Casimir bounds for a Heisenberg magnet on a graph of twelve sites and 16 bonds

Site i has spin sᵢ and spin vector Sᵢ (ħ = 1). Enclose the lowest eigenvalue E₀ of
  (a) H = 3S₁·S₂ + S₁·S₃ + S₂·S₄ + 2S₃·S₄ + 3S₃·S₅ + S₄·S₆ + S₅·S₆ + S₅·S₇ + S₆·S₈ + S₆·S₉ + S₇·S₉ + S₈·S₁₀ + 2S₈·S₁₁ + 3S₉·S₁₁ + 3S₁₀·S₁₂ + S₁₁·S₁₂, with spin 1 on sites 1, 2, 3, 4, 5, 6, 8, 9, 10, 11 and 12; 1/2 on site 7
  (b) H = S₁·S₂ + S₁·S₃ + S₂·S₄ + S₃·S₄ + S₃·S₅ + S₄·S₆ + S₅·S₆ + S₅·S₇ + S₆·S₈ + S₆·S₉ + S₇·S₉ + S₈·S₁₀ + S₈·S₁₁ + S₉·S₁₁ + S₁₀·S₁₂ + S₁₁·S₁₂, with all spins 1
  (c) H = S₁·S₂ + S₁·S₃ + S₂·S₄ + 2S₃·S₄ + 2S₃·S₅ + S₄·S₆ + 2S₅·S₆ + S₅·S₇ + S₆·S₈ + 2S₆·S₉ + S₇·S₉ + S₈·S₁₀ + 2S₈·S₁₁ + 2S₉·S₁₁ + S₁₀·S₁₂ + S₁₁·S₁₂, with spin 1/2 on sites 1, 6 and 12; 3/2 on sites 2, 3, 4, 5, 7, 8, 9, 10 and 11

Bounds are rounded outwards (lower ones down, upper ones up). Percentages come from the rounded numbers as printed.

(a) Giving each term its own lowest eigenvalue, E₀ ≥ −50. Larger blocks can do better, and the addition of angular momenta solves some of them.

If the spins of two groups of sites add up to p ≥ q, the scalar product of their spin vectors is at least −q(p + 1). Allowing stars (a site with some of its neighbours), write H as the sum of the left sides in
  2S₁·S₂ ≥ −2·1·2 = −4
  2S₁₀·S₁₂ ≥ −4
  S₂·(S₁ + S₄) ≥ −1·3 = −3
  S₃·(S₄ + S₅) ≥ −3
  S₃·(S₁ + S₄ + S₅) ≥ −1·4 = −4
  S₅·(S₃ + S₇) ≥ −1·(5/2) = −5/2
  S₆·(S₄ + S₅ + S₈ + S₉) ≥ −1·5 = −5
  S₉·(S₇ + S₁₁) ≥ −5/2
  S₁₀·(S₈ + S₁₂) ≥ −3
  S₁₁·(S₈ + S₉) ≥ −3
  S₁₁·(S₈ + S₉ + S₁₂) ≥ −4
The shared terms add up: 2 + 1 = 3 for S₁·S₂, S₁₀·S₁₂; 1 + 1 = 2 for S₃·S₄, S₈·S₁₁; 1 + 1 + 1 = 3 for S₃·S₅, S₉·S₁₁. So E₀ ≥ −38. Allowing bipartite blocks (two groups with every bond between them) gains nothing.

For an upper bound, take the state with
  S₁₁ and S₈ + S₉ (spin 2) coupled to spin 1 up, with scalar product −3 and ⟨S₈ᶻ⟩ = ⟨S₉ᶻ⟩ = 3/4, ⟨S₁₁ᶻ⟩ = −1/2
  S₃ + S₆ + S₇ (spin 5/2) and S₄ + S₅ (spin 2) coupled to spin 1/2 down, with scalar product −7 and ⟨S₃ᶻ⟩ = ⟨S₆ᶻ⟩ = −7/15, ⟨S₄ᶻ⟩ = ⟨S₅ᶻ⟩ = 1/3, ⟨S₇ᶻ⟩ = −7/30
  the singlets S₁·S₂ = S₁₀·S₁₂ = −2
In a group of sites at its largest spin p, Sᵢ acts as sᵢ/p times the group's spin, and an inner bond gives sᵢsⱼ. The moments follow from a rule: if spins p and q are coupled to total spin S with Sᶻ = S, the first has the mean z component [S(S+1) + p(p+1) − q(q+1)]/(2S + 2). A bond between separate factors of the state gives ⟨Sᵢᶻ⟩⟨Sⱼᶻ⟩. This gives ⟨H⟩ = 3·(−2) + 2·(−7/5) + 3·(−7/5) − 7/5 − 7/5 − 7/10 + (−7/15)·(3/4) + (−7/15)·(3/4) + (−7/30)·(3/4) + 2·(−3/2) + 3·(−3/2) + 3·(−2) = −247/8 = −30.875.

Hence −38 ≤ E₀ ≤ −30.875, a gap of 23% of the trial energy's depth below the spectrum's mean (at 0).

(b) Term by term, E₀ ≥ −32.

Allowing stars, write H as the sum of the left sides in
  S₂·(S₁ + S₄) ≥ −3
  S₃·(S₁ + S₄ + S₅) ≥ −4
  S₆·(S₄ + S₅ + S₈ + S₉) ≥ −5
  S₇·(S₅ + S₉) ≥ −3
  S₁₀·(S₈ + S₁₂) ≥ −3
  S₁₁·(S₈ + S₉ + S₁₂) ≥ −4
So E₀ ≥ −22. Allowing bipartite blocks gains nothing.

For an upper bound, take the state with
  S₁₀ + S₁₁ (spin 2) and S₈ + S₁₂ (spin 2) coupled to spin 0, with scalar product −6
  S₂ + S₃ (spin 2) and S₁ + S₄ (spin 2) coupled to spin 0, with scalar product −6
  S₆ + S₇ (spin 2) and S₅ + S₉ (spin 2) coupled to spin 0, with scalar product −6
This gives ⟨H⟩ = −3/2 − 3/2 − 3/2 − 3/2 − 3/2 − 3/2 − 3/2 − 3/2 − 3/2 − 3/2 − 3/2 − 3/2 = −18.

Hence −22 ≤ E₀ ≤ −18, a gap of 22% of the trial energy's depth below the spectrum's mean (at 0).

(c) Term by term, E₀ ≥ −115/2.

Allowing stars, write H as the sum of the left sides in
  S₁·S₂ ≥ −(1/2)·(5/2) = −5/4
  S₁₀·S₁₂ ≥ −5/4
  S₃·(S₁ + S₄ + S₅) ≥ −(3/2)·(9/2) = −27/4
  S₄·(S₂ + S₃) ≥ −(3/2)·4 = −6
  S₅·(S₃ + S₆ + S₇) ≥ −27/4
  S₆·(S₄ + S₅ + S₈ + S₉) ≥ −(1/2)·7 = −7/2
  S₈·(S₁₀ + S₁₁) ≥ −6
  S₉·(S₆ + S₇ + S₁₁) ≥ −27/4
  S₁₁·(S₈ + S₉ + S₁₂) ≥ −27/4
Here 1 + 1 = 2 for S₃·S₄, S₃·S₅, S₅·S₆, S₆·S₉, S₈·S₁₁, S₉·S₁₁. So E₀ ≥ −45. Allowing bipartite blocks gains nothing.

For an upper bound, take the state with
  S₁ + S₄ + S₅ (spin 7/2) and S₂ + S₃ (spin 3) coupled to spin 1/2 up, with scalar product −27/2 and ⟨S₁ᶻ⟩ = 3/14, ⟨S₂ᶻ⟩ = ⟨S₃ᶻ⟩ = −1/2, ⟨S₄ᶻ⟩ = ⟨S₅ᶻ⟩ = 9/14
  S₈ + S₉ + S₁₂ (spin 7/2) and S₆ + S₇ + S₁₀ + S₁₁ (spin 5) coupled to spin 3/2 down, with scalar product −21 and ⟨S₆ᶻ⟩ = −9/25, ⟨S₇ᶻ⟩ = ⟨S₁₀ᶻ⟩ = ⟨S₁₁ᶻ⟩ = −27/25, ⟨S₈ᶻ⟩ = ⟨S₉ᶻ⟩ = 9/10, ⟨S₁₂ᶻ⟩ = 3/10
This gives ⟨H⟩ = −27/28 − 27/28 − 81/28 + 2·(−81/28) + 2·(−81/28) + (9/14)·(−9/25) + 2·(9/14)·(−9/25) + (9/14)·(−27/25) − 9/10 + 2·(−9/10) − 27/10 − 27/10 + 2·(−27/10) + 2·(−27/10) − 9/10 − 9/10 ≤ −38.4814.

Hence −45 ≤ E₀ ≤ −38.4814, a gap of 17% of the trial energy's depth below the spectrum's mean (at 0).